Quantum free energy of scalar vibrations on a two-dimensional net with coordination 4, 5 and 7 at T = 1/4

The infinite net has sites A, B and C in each cell (r₁,r₂). The bonds are A–A(0,1), A–C, A–C(0,−1), B–B(0,1), B–C, B–C(−1,0), B–C(0,−1), C–C(0,1) and their translates, where a bare letter means cell 0. Each site has one displacement u, with mass 1. Bonds have energy ½κ(u − u′)², with κ = 1 on every bond. With ħ and Boltzmann's constant 1, bound W, the excess of the quantum over the classical free energy per mode.

Bounds are rounded outwards (lower ones down, upper ones up), and the gaps between them come from the printed numbers.

W is the mean of g = T ln(sinh y/y), y = 2√x, over the eigenvalues x = ω² of D, the matrix of force constants. As a sum of T ln(1 + x/ν²) over Matsubara frequencies ν, g(x) has derivatives of alternating sign. The absolute entries of D map the site weights (1, 2, 3) to (12, 23, 35), at most 12 times as much, so x ≤ 12.

Summing the squares in a row of Dᵏ gives the diagonal of D²ᵏ.
At A, D²: 4² + 4×1² = 20; D⁴: 20² + 2×9² + 2×7² + 3×2² + 6×1² = 678; D⁶: 112² + 2×73² + 2×42² + 2×28² + 26² + 2×13² + 2×10² + 2×9² + 6×3² + 2×2² + 6×1² = 29742.
At B, D²: 5² + 5×1² = 30; D⁴: 30² + 12² + 2×10² + 2×9² + 5×2² + 10×1² = 1436; D⁶: 200² + 122² + 2×87² + 2×70² + 2×33² + 2×31² + 26² + 4×14² + 2×13² + 2×12² + 2×10² + 12×3² + 2² + 6×1² = 86326.
At C, D²: 7² + 7×1² = 56; D⁴: 56² + 3×12² + 2×10² + 2×9² + 6×2² + 6×1² = 3960; D⁶: 466² + 2×128² + 122² + 2×87² + 2×73² + 2×33² + 2×31² + 2×28² + 4×16² + 2×15² + 10×3² + 3×2² + 10×1² = 297858.

For k = 0, 1, …, the moments mₖ = ⟨xᵏ⟩ begin 1, 16/3, 106/3, 778/3, 6074/3, 16472, 413926/3, 3542324/3. The means of (12 − x)xᵏ begin 20/3, 86/3, 494/3, 3262/3, 7824, 179066/3.

A Gauss, Radau or Lobatto rule replaces the spectrum by a few weighted nodes with the same moments up to order K, fixing none, one or both ends of x's range as nodes. The others are the roots of a polynomial that is orthogonal under the weight which vanishes at those ends. The rule integrates a Hermite interpolant of g, whose remainder has one sign, so rules with a node at 0 give lower bounds and the others upper bounds.
K = 1: Lobatto gives (5/9) g(0) + (4/9) g(12), so W ≥ 0.477.
   Gauss gives g(16/3), so W ≤ 0.599.
K = 2: Radau gives (31/159) g(0) + (128/159) g(53/8), so W ≥ 0.566.
   Radau gives (200/231) g(43/10) + (31/231) g(12) ≈ 0.440 + 0.144, so W ≤ 0.584.
K = 3: Lobatto gives (69/494) g(0) + 0.797746 g(247/43) + (101/1614) g(12) ≈ 0 + 0.50516 + 0.06726, so W ≥ 0.5724.
   Gauss, from the roots of 31x² − 319x + 606, gives 0.46424 g(2.5138) + 0.535755 g(7.77657) ≈ 0.15344 + 0.42397, so W ≤ 0.5775.
K = 4: Radau, from the roots of 303x² − 3679x + 9640, gives 0.07517 g(0) + 0.5250 g(3.826) + 0.3998 g(8.316) ≈ 0 + 0.2434 + 0.3320, so W ≥ 0.5754.
   Radau, from the roots of 621x² − 5689x + 9124, gives 0.37334 g(2.0728) + 0.6027 g(7.088) + 0.02393 g(12) ≈ 0.1051 + 0.4459 + 0.0257, so W ≤ 0.5767.
K = 5: Lobatto, from the roots of 9124x² − 101791x + 238631, gives 0.0612114 g(0) + 0.45773 g(3.3506) + 0.470426 g(7.8058) + 0.0106348 g(12) ≈ 0 + 0.19103 + 0.37329 + 0.01143, so W ≥ 0.57575.
   Gauss, from the roots of 2174x³ − 32879x² + 135873x − 126722, gives 0.216000 g(1.31435) + 0.491751 g(5.08094) + 0.29225 g(8.7284) ≈ 0.041023 + 0.283866 + 0.251275, so W ≤ 0.57617.
K = 6: Radau, from the roots of 63361x³ − 1085737x² + 5507880x − 7749163, gives 0.03935 g(0) + 0.28819 g(2.3359) + 0.438201 g(5.85040) + 0.23426 g(8.9494) ≈ 0 + 0.089629 + 0.281315 + 0.205037, so W ≥ 0.57598.
   Radau, from the roots of 262925x³ − 3715133x² + 14039022x − 11487077, gives 0.182021 g(1.12812) + 0.463271 g(4.62094) + 0.350714 g(8.38095) + 0.003994 g(12) ≈ 0.030184 + 0.248718 + 0.292907 + 0.004293, so W ≤ 0.57611.

Gaps are relative to the last row's midpoint, W ≈ 0.576, and K = 9 is skipped.
K | W ≥ | W ≤ | gap/W
6 | 0.57598 | 0.57611 | 0.023%
7 | 0.576007 | 0.576048 | 0.0071%
8 | 0.576029 | 0.576042 | 0.0023%
10 | 0.5760350 | 0.5760364 | 0.00024%
11 | 0.57603526 | 0.57603576 | 8.7×10⁻⁵%
These rules and 20 exact moments took 0.05 s. The Wigner–Kirkwood series begins 8/9 − 106/135 + 12448/8505 − 48592/14175 ≈ −1.861, with growing terms from the second on. At K = 8, knowing only x ≤ 24 gives W ≤ 0.576045, and having no ceiling W ≤ 0.576048, which multiply the gap by 1.2 and 1.5.

Doubling the mass of every B changes the moments to 1, 9/2, 331/12, 1559/8, 71011/48, …, and K = 11 then gives 0.49898491 ≤ W′ ≤ 0.49898538. The reduced isotopic partition-function ratio r per B has ln r = 3(W − W′)/T, so 0.924598 ≤ ln r ≤ 0.924611, where Bigeleisen and Mayer's first-order formula gives 1.67.